A lower bound from overlapping impurity models for a C₁₂H₁₂ hydrocarbon with one hexagon in the Hubbard model

The molecule is C₁₂H₁₂, with the SMILES C=CC=C1C=CC=CC1=CC=C. Its 12 carbons, numbered in that order, have one π orbital each, and the 12 bonds are 1–2–…–12 and 4–9. The Hamiltonian is H = −Σ tᵢⱼhᵢⱼ + U Σ nᵢ↑nᵢ↓, where hᵢⱼ = Σσ (c†ᵢσ cⱼσ + h.c.) hops along a bond. The hopping tᵢⱼ is 0.9 on 2–3, 4–5, 4–9, 6–7, 8–9 and 10–11, and 1.1 on the other bonds, with U = 1.

We bound E₀, the lowest energy of this finite lattice model with 12 π electrons, by writing H as small impurity models plus free electrons.

Bounds are rounded outwards (lower ones down, upper ones up). Gaps and their percentages come from the printed numbers.

The Hückel levels are ±2.219, ±1.613, ±1.532, ±1.058, ±1.019 and ±0.300, so 12 free electrons close a shell below a gap of 0.600. The best determinant found gives −12.480 and a Lanczos vector of spin 0 over 853,776 determinants gives E₀ ≤ −12.721. The difference, 0.241, serves as the correlation energy.

Let P be the spin-summed density matrix of free electrons at a temperature τ. For τ = 0.3, the best of seven tried for single atoms, the chemical potential is 0.00 and the occupations, each rounded from its full value, are over 1.99, 1.99 (×2), 1.94 (×2), 1.46, 0.54, 0.06 (×2), 0.01 (×2) and under 0.01. In P, atom i is tied to just one other orbital, its bath fᵢ ∝ Σ Pᵢⱼcⱼ over j ≠ i. Since n↑n↓ = 0.5(n − 1)² + 0.5(n − 1), we take from H, for each atom, the two-orbital piece 0.5(nᵢ − 1)² − vΣσ(c†ᵢσfᵢσ + h.c.), with fᵢ normalized. What remains has no interaction, and the lowest energies of all the parts add up to a lower bound, although the fᵢ overlap. A piece's lowest energy is 0.25 − √(0.0625 + 4v²). Below, fᵢ is row i of 100P, rounded and without its smallest entries, for the first of the equivalent atoms; v is tuned; and the slack is the piece's mean in the symmetry-averaged trial state less its bound.

atoms | fᵢ ∝ | v | energy ≥ | slack
1, 12 | 82c₂ − 19c₄ + 7c₁₀ + 6c₆ − 3c₁₂ | 0.23 | −0.2736 | 0.036
2, 11 | 82c₁ + 48c₃ − 9c₅ − 8c₉ + 5c₇ | 0.58 | −0.9367 | 0.012
3, 10 | 65c₄ + 48c₂ − 16c₁₀ − 13c₆ + 7c₁₂ | 0.21 | −0.2388 | 0.054
4, 9 | 65c₃ + 47c₅ + 42c₉ − 19c₁ − 17c₇ − 8c₁₁ | 0.41 | −0.6073 | 0.028
5, 8 | 74c₆ + 47c₄ − 24c₈ − 9c₂ | 0.34 | −0.4745 | 0.026
6, 7 | 74c₅ + 51c₇ − 17c₉ − 13c₃ + 6c₁ + 5c₁₁ | 0.34 | −0.4745 | 0.028

The 12 pieces add up to at least −6.0108. H's one-body matrix less theirs has eigenvalues e = ±1.4426, ±0.8177, ±0.7766, ±0.3095, ±0.2451 and ±0.0007, and the remainder is Σ e(n − 1) over those orbitals. With 12 electrons Σ e(n − 1) is at least −7.185, so E₀ ≥ −7.185 − 6.0108 = −13.1958. The 12 pieces' slacks add up to 0.368, which is 78% of the 0.4748 between this and the upper bound. The pieces take so much hopping that the gap at the Fermi level shrinks from 0.600 to almost nothing in the remainder.

With P unrounded, τ sets how far the baths reach. A piece can also be a bond with its baths (orthogonalized to it and each other), any one-body terms and tuned shares of U. Each bound is found and verified in about 0.2 s for atoms and 1.5 s for bonds, and gaps are shares of the correlation energy.

τ | neighbours' share of Σ Pᵢⱼ², i ≠ j | E₀ ≥ from 12 atoms | gap | E₀ ≥ from 12 bonds | gap
0.1 | 88% | −13.358 | 264% | −12.826 | 44%
0.2 | 92% | −13.224 | 209% | −12.898 | 73%
0.3 | 94% | −13.194 | 196% | −12.892 | 71%
0.5 | 97% | −13.293 | 237% | −12.860 | 58%
0.7 | 98% | −13.410 | 286% | −12.879 | 66%
1 | 99% | −13.513 | 329% | −12.917 | 81%
2 | 99.9% | −13.628 | 376% | −12.957 | 98%

At τ = 0.1, the 14 connected triples with their baths (up to six orbitals, 36 s) give E₀ ≥ −12.745, a gap of 10%. Without baths, the bounds and gaps are −15.481 (1145%) for atoms, −14.387 (691%) for bonds, −13.516 (330%) for triples and −13.041 (133%) for connected sets of four. At best, −12.745 ≤ E₀ ≤ −12.721. At other U, the best of those temperatures give:

U | best determinant | E₀ ≤ | τ | E₀ ≥ from atoms | gap | τ | E₀ ≥ from bonds | gap
0.5 | −13.980 | −14.040 | 0.2 | −14.219 | 298% | 0.1 | −14.076 | 60%
2 | −9.540 | −10.441 | 0.5 | −11.443 | 111% | 0.7 | −10.721 | 31%
4 | −5.679 | −7.224 | 1 | −8.744 | 98% | 1 | −7.618 | 26%
8 | −2.979 | −4.164 | 2 | −5.535 | 116% | 2 | −4.462 | 25%